Ground-state bootstrap of a tetrahedron of quartic oscillators

On the whole of ℝ⁴, with ħ = 1, H = ½(p_x² + p_y² + p_z² + p_w²) + V and
  V = 0.5(x² + y² + z² + w²) + 0.1(x⁴ + y⁴ + z⁴ + w⁴) + 0.25[(x − w)⁴ + (x − y)⁴ + (x − z)⁴ + (y − w)⁴ + (y − z)⁴ + (z − w)⁴] + x.
Bound the ground energy E₀ on both sides.

Bounds, including derived ones, are rounded outwards (lower ones down, upper ones up). Widths and growth factors come from the printed numbers, and keep two significant digits.

The ground state is invariant under (z, w) → (w, z) and (y, z) → (z, y). The partial derivatives of V are
  V_x = 3.4x³ − 3x²y − 3x²z − 3x²w + 3xy² + 3xz² + 3xw² − y³ − z³ − w³ + x + 1
  V_y = −x³ + 3x²y − 3xy² + 3.4y³ − 3y²z − 3y²w + 3yz² + 3yw² − z³ − w³ + y
  V_z = −x³ + 3x²z − 3xz² − y³ + 3y²z − 3yz² + 3.4z³ − 3z²w + 3zw² − w³ + z
  V_w = −x³ + 3x²w − 3xw² − y³ + 3y²w − 3yw² − z³ + 3z²w − 3zw² + 3.4w³ + w
Stationarity, ⟨[H, O]⟩ = 0, gives
  O = xp_x: ⟨p_x²⟩ = 3.4⟨x⁴⟩ − 3⟨x³y⟩ − 3⟨x³z⟩ − 3⟨x³w⟩ + 3⟨x²y²⟩ + 3⟨x²z²⟩ + 3⟨x²w²⟩ − ⟨xy³⟩ − ⟨xz³⟩ − ⟨xw³⟩ + ⟨x²⟩ + ⟨x⟩
  O = yp_y: ⟨p_y²⟩ = −⟨x³y⟩ + 3⟨x²y²⟩ − 3⟨xy³⟩ + 3.4⟨y⁴⟩ − 3⟨y³z⟩ − 3⟨y³w⟩ + 3⟨y²z²⟩ + 3⟨y²w²⟩ − ⟨yz³⟩ − ⟨yw³⟩ + ⟨y²⟩
  O = p_x: 3.4⟨x³⟩ − 3⟨x²y⟩ − 3⟨x²z⟩ − 3⟨x²w⟩ + 3⟨xy²⟩ + 3⟨xz²⟩ + 3⟨xw²⟩ − ⟨y³⟩ − ⟨z³⟩ − ⟨w³⟩ + ⟨x⟩ + 1 = 0
  O = p_y: −⟨x³⟩ + 3⟨x²y⟩ − 3⟨xy²⟩ + 3.4⟨y³⟩ − 3⟨y²z⟩ − 3⟨y²w⟩ + 3⟨yz²⟩ + 3⟨yw²⟩ − ⟨z³⟩ − ⟨w³⟩ + ⟨y⟩ = 0
  O = xp_y − yp_x: −⟨x⁴⟩ − 0.4⟨x³y⟩ + 3⟨x²yz⟩ + 3⟨x²yw⟩ + 0.4⟨xy³⟩ − 3⟨xy²z⟩ − 3⟨xy²w⟩ − ⟨xz³⟩ − ⟨xw³⟩ + ⟨y⁴⟩ + ⟨yz³⟩ + ⟨yw³⟩ − ⟨y⟩ = 0
  O = xp_z − zp_x: −⟨x⁴⟩ − 0.4⟨x³z⟩ + 3⟨x²yz⟩ + 3⟨x²zw⟩ − ⟨xy³⟩ − 3⟨xyz²⟩ + 0.4⟨xz³⟩ − 3⟨xz²w⟩ − ⟨xw³⟩ + ⟨y³z⟩ + ⟨z⁴⟩ + ⟨zw³⟩ − ⟨z⟩ = 0
So E₀ = ⟨ε⟩, with ε = 2.55x⁴ − 3x³y − 3x³z − 3x³w + 4.5x²y² + 4.5x²z² + 4.5x²w² − 3xy³ − 3xz³ − 3xw³ + 2.55y⁴ − 3y³z − 3y³w + 4.5y²z² + 4.5y²w² − 3yz³ − 3yw³ + 2.55z⁴ − 3z³w + 4.5z²w² − 3zw³ + 2.55w⁴ + x² + y² + z² + w² + 1.5x.

Every state has ⟨O†O⟩ ≥ 0, and the ground state also has ⟨O†[H, O]⟩ ≥ 0, as O cannot lower its energy.

Give weight 1 to x, y, z and w and weight 2 to each momentum. Both conditions, for all O up to a total weight, and stationarity, for products of two such O, form a semidefinite program in the moments. Its least and greatest ⟨H⟩ bound E₀, and its duals are checked exactly. The width between the bounds is relative to the zero-point energy, E₀ − min V ≈ 3.64.

constraints | free moments | lower | upper | width | seconds
⟨V⟩ with position moments only | 24 | −0.3459 | none | — | 0.03
weight 2, without ⟨O†[H, O]⟩ ≥ 0 | 21 | 2.86 | none | — | 0.07
weight 2 (19 operators) | 32 | 2.86 | 3.95 | 0.30 | 0.1
weight 3 (55 operators) | 107 | 3.2938 | 3.335 | 0.011 | 2
weight 4 (140 operators) | 246 | 3.296657 | 3.29699 | 9.1×10⁻⁵ | 54

Trial states give E₀ ≤ 3.48 (Hartree product) and E₀ ≤ 3.296669 (15 oscillator states a variable). The bootstrap's upper bound passes the first at weight 3.

With constraints left out at weight 3, each bound's distance from the opposite end of the best interval, [3.296657, 3.296669], grows by the factor in brackets:

restriction | lower | upper
no O above weight 2 mixes variables | 3.19 (×37) | 3.46 (×4.3)
no O above weight 2 mixes three variables | 3.2937 (×1.0) | 3.335 (×1.0)
⟨O†[H, O]⟩ ≥ 0 only to weight 2, stationarity kept | 2.86 (×150) | 3.95 (×17)
⟨O†O⟩ only to weight 2 | 2.86 (×150) | 3.94 (×17)
no O of weight 3 acts on y, z or w | 2.95 (×120) | 3.84 (×14)

The same constraints bound other means. The further columns are uncertified.

mean of | certified at weight 3 | a loose optimum at weight 2, without ⟨O†[H, O]⟩ ≥ 0 | Hartree product state
x | [−0.3194, −0.3113] | −0.29 | −0.31
y | [−0.1481, −0.1444] | −0.15 | −0.16
x² | [0.3528, 0.3592] | 0.37 | 0.31
y² | [0.2794, 0.2836] | 0.32 | 0.24
xy | [0.1020, 0.1043] | 0.092 | 0.049
zw | [0.0768, 0.0796] | 0.071 | 0.024
x⁴ | [0.341, 0.353] | 0.30 | 0.26
p_x² | [1.089, 1.107] | 0.93 | 1.16

O = z − w + 0.02xz − 0.02xw + 0.01yz − 0.01yw − 0.01z² + 0.01w² − 0.03x²z + 0.03x²w has zero mean, ⟨O[H, O]⟩ ≤ 0.9706 and ⟨O²⟩ ≥ 0.3894, so E₁ − E₀ ≤ 2.493 (diagonalization gives 1.162). The variance of y is at least 0.257, so the dipole sum rule makes its polarizability at least 4 × 0.257² ≥ 0.264. The harmonic approximation min V + ½Σω, with min V ≈ −0.346 and ω ≈ 1.05, 1.30, 1.30, 2.02, gives 2.489, which is provably too low.